Onsager's lower bound for the astatine atom

The astatine atom has 85 electrons and a fixed nucleus, with H = Σᵢ(−½∇ᵢ² − 85/rᵢ) + W (continuum, nonrelativistic, atomic units), where W sums 1/rᵢⱼ over 3570 pairs. Bound its lowest energy E by replacing W with a one-electron potential.

Bounds are rounded outwards (lower ones down, upper ones up). Gaps and percentages come from the printed numbers.

The Hartree–Fock determinant [Xe] 4f¹⁴ 5d¹⁰ 6s² 6p⁵ ²P° gives E ≤ −21266. Its repulsion, 8035, is a spherical Hartree energy of 8415 less X = 380 for exchange and self-interaction. Dropping W leaves hydrogenic shells with 2, 8, 18, 32 and 25 electrons, so E ≥ −85²(2/2 + 8/8 + 18/18 + 32/32 + 25/50) ≥ −32513.

Smear each electron into a unit cloud ∝ exp(−|x − xᵢ|²/s²). By Newton's theorem two clouds repel by at most 1/rᵢⱼ, and the 85 clouds minus any screening charge σ have positive Coulomb energy, a square that we drop. If σ is a sum of Gaussians with charges q and radii a,

W ≥ Σᵢu(rᵢ) − D,  u(r) = Σq erf(r/√(a² + s²))/r − 1/(√(2π)s),  D = ΣΣqq′/√(π(a² + a′²)).

The electrons are now independent, so E is at least the sum of the 85 lowest levels of −½∇² − 85/r + u, less D. One Gaussian, with q = 63.3, a = 0.23 and s = 0.063, makes u = 63.3 erf(r/√0.056869)/r − 1/(0.063√(2π)) and D = 63.3²/(0.23√(2π)) ≤ 6950.08. Sturm counts bound the levels from below, per electron: 1s² −3320.05, 2s² −619.77, 2p⁶ −617.03, 3s² −152.53, 3p⁶ −147.60, 3d¹⁰ −137.07, 4s² −45.93, 4p⁶ −42.24, 4d¹⁰ −34.46, 5s² −25.74, 5p⁶ −24.31, 4f¹⁴ −22.72, 5d¹⁰ −21.49, 6s² −17.98, 6p⁵ −17.28, so E ≥ −15685.76 − 6950.08 ≥ −22636.

Mean radii run from 0.018 to 2.7, so let each electron take, at each r, the allowed s that makes u largest. Each row refits the parameters (the first four rows start from the later ones), and its gap is measured from −21266.

Gaussians in σ | total charge | allowed widths | E ≥ | gap | gap/X | seconds
1 | 63.3 | 0.063 | −22636 | 1370 | 3.61 | 0.4
6 | 84.67 | 0.049 | −22097 | 831 | 2.19 | 0.4
5 | 84.8 | 0.028, 0.1 | −21798 | 532 | 1.40 | 0.5
6 | 84.5 | 0.021, 0.053, 0.15 | −21723 | 457 | 1.20 | 0.7
1 | 62 | all | −22377 | 1111 | 2.92 | 0.3
2 | 74.5 | all | −21734 | 468 | 1.23 | 0.3
3 | 80.8 | all | −21657 | 391 | 1.03 | 0.8
4 | 83.1 | all | −21638 | 372 | 0.979 | 1
5 | 83.9 | all | −21636 | 370 | 0.974 | 1
6 | 84.9 | all | −21635 | 369 | 0.971 | 1

Of the first row's gap, more Gaussians alone remove 39%, free widths alone 19%, and both 73%.

With the single width 0.049, (q, a) = (0.77, 0.048), (4.5, 0.06), (15.2, 0.11), (33, 0.3), (22.3, 0.77), (8.9, 2.2) gives D ≤ 7894.95 and, per electron, the lower bounds 1s² −3243.65, 2s² −568.34, 2p⁶ −559.03, 3s² −140.78, 3p⁶ −133.02, 3d¹⁰ −115.35, 4s² −37.59, 4p⁶ −33.78, 4d¹⁰ −25.91, 4f¹⁴ −14.65, 5s² −13.11, 5p⁶ −11.75, 5d¹⁰ −9.36, 6s² −8.51, 6p⁵ −8.24, so E ≥ −14201.94 − 7894.95 ≥ −22097.

The last row's (q, a) = (1.6, 0.017), (5.6, 0.047), (15.2, 0.12), (32.2, 0.31), (21.3, 0.77), (9, 1.9) gives D ≤ 8372.79 (the unrounded sum of self-energies near 60.1, 266, 768, 1334, 235, 17.0 and cross terms near 202, 226, 187, 49.9, 8.55, 745, 649, 174, 29.9, 1661, 469, 81.1, 932, 170, 106). At a few radii, with one term for each Gaussian and the smeared electron's self-energy last, adding the terms as rounded:

r | best s | u(r) | screened charge 85 − ru
0.01 | 0.012 | 81 + 128 + 142 + 117 + 31 + 5 − 33 = 471 | 80.3
0.03 | 0.018 | 49 + 112 + 139 + 117 + 31 + 5 − 22 = 431 | 72.1
0.1 | 0.037 | 16.0 + 55.0 + 112.5 + 112.5 + 31.0 + 5.3 − 10.8 = 321.5 | 52.9
0.3 | 0.088 | 5.3 + 18.7 + 50.4 + 87.2 + 29.5 + 5.3 − 4.5 = 191.9 | 27.4
1 | 0.31 | 1.60 + 5.60 + 15.20 + 32.16 + 19.42 + 4.84 − 1.29 = 77.53 | 7.5
3 | 1.1 | 0.53 + 1.87 + 5.07 + 10.73 + 7.09 + 2.84 − 0.36 = 27.77 | 1.7

Its lowest levels, beside those of the bare nucleus:

subshell | electrons | −85²/2n² | level ≥ | running sum
1s | 2 | −3613 | −3157.01 | −6314.02
2s | 2 | −903 | −541.58 | −7397.18
2p | 6 | −903 | −524.05 | −10541.48
3s | 2 | −401 | −132.98 | −10807.44
3p | 6 | −401 | −124.23 | −11552.82
3d | 10 | −401 | −107.47 | −12627.52
4s | 2 | −226 | −31.68 | −12690.88
4p | 6 | −226 | −27.68 | −12856.96
4d | 10 | −226 | −20.14 | −13058.36
4f | 14 | −226 | −9.71 | −13194.30
5s | 2 | −145 | −6.21 | −13206.72
5p | 6 | −145 | −4.74 | −13235.16
5d | 10 | −145 | −2.24 | −13257.56
6s | 2 | −100 | −0.83 | −13259.22
6p | 5 | −100 | −0.48 | −13261.62

So E ≥ −13261.62 − 8372.79 ≥ −21635, and the gap of 369 is 1.7% of the upper bound's size and 4.6% of the repulsion. Deleting each Gaussian in turn, without refitting, costs 63, 382, 1274, 2035, 333 and 19.

Evaluating each step in the determinant splits the gap (uncertified):

source | first row | last row
smearing | 545 | 159
square: clouds about their spherical mean | 309 | 204
square: that mean minus σ | 393 | 2
the rest: orbital relaxation, mesh and rounding | 123 | 4

The hole energy, u minus the potential of σ, stands in for exchange. Per electron:

orbital | ⟨r⟩ | s there | exchange | hole energy | ratio
1s | 0.018 | 0.014 | −29.9 | −45.3 | 1.5
2s | 0.075 | 0.031 | −12.4 | −21.5 | 1.7
2p | 0.063 | 0.027 | −12.3 | −23.9 | 1.9
3s | 0.19 | 0.060 | −6.31 | −11.5 | 1.8
3p | 0.18 | 0.057 | −6.18 | −12.1 | 2.0
3d | 0.15 | 0.050 | −6.02 | −12.7 | 2.1
4s | 0.41 | 0.11 | −3.38 | −6.11 | 1.8
4p | 0.41 | 0.11 | −3.23 | −6.15 | 1.9
4d | 0.41 | 0.11 | −2.95 | −6.08 | 2.1
4f | 0.41 | 0.11 | −2.49 | −5.81 | 2.3
5s | 0.88 | 0.27 | −1.38 | −2.70 | 2.0
5p | 0.94 | 0.29 | −1.23 | −2.54 | 2.1
5d | 1.1 | 0.35 | −0.903 | −2.14 | 2.4
6s | 2.3 | 0.83 | −0.385 | −0.870 | 2.3
6p | 2.7 | 1.0 | −0.291 | −0.707 | 2.4

Summed over the determinant's electrons, hole energies overshoot exchange by 31, 88, 113, 101, 23 and 3.1 in shells n = 1, 2, 3, 4, 5 and 6. The Thomas–Fermi energy −0.768745 × 85^(7/3) = −24421 is provably too low, and with Scott's term 85²/2 it becomes −20809, which is provably too high. The gap is 971 times the 6p orbital's binding energy, 0.380, far too coarse for ionization energies.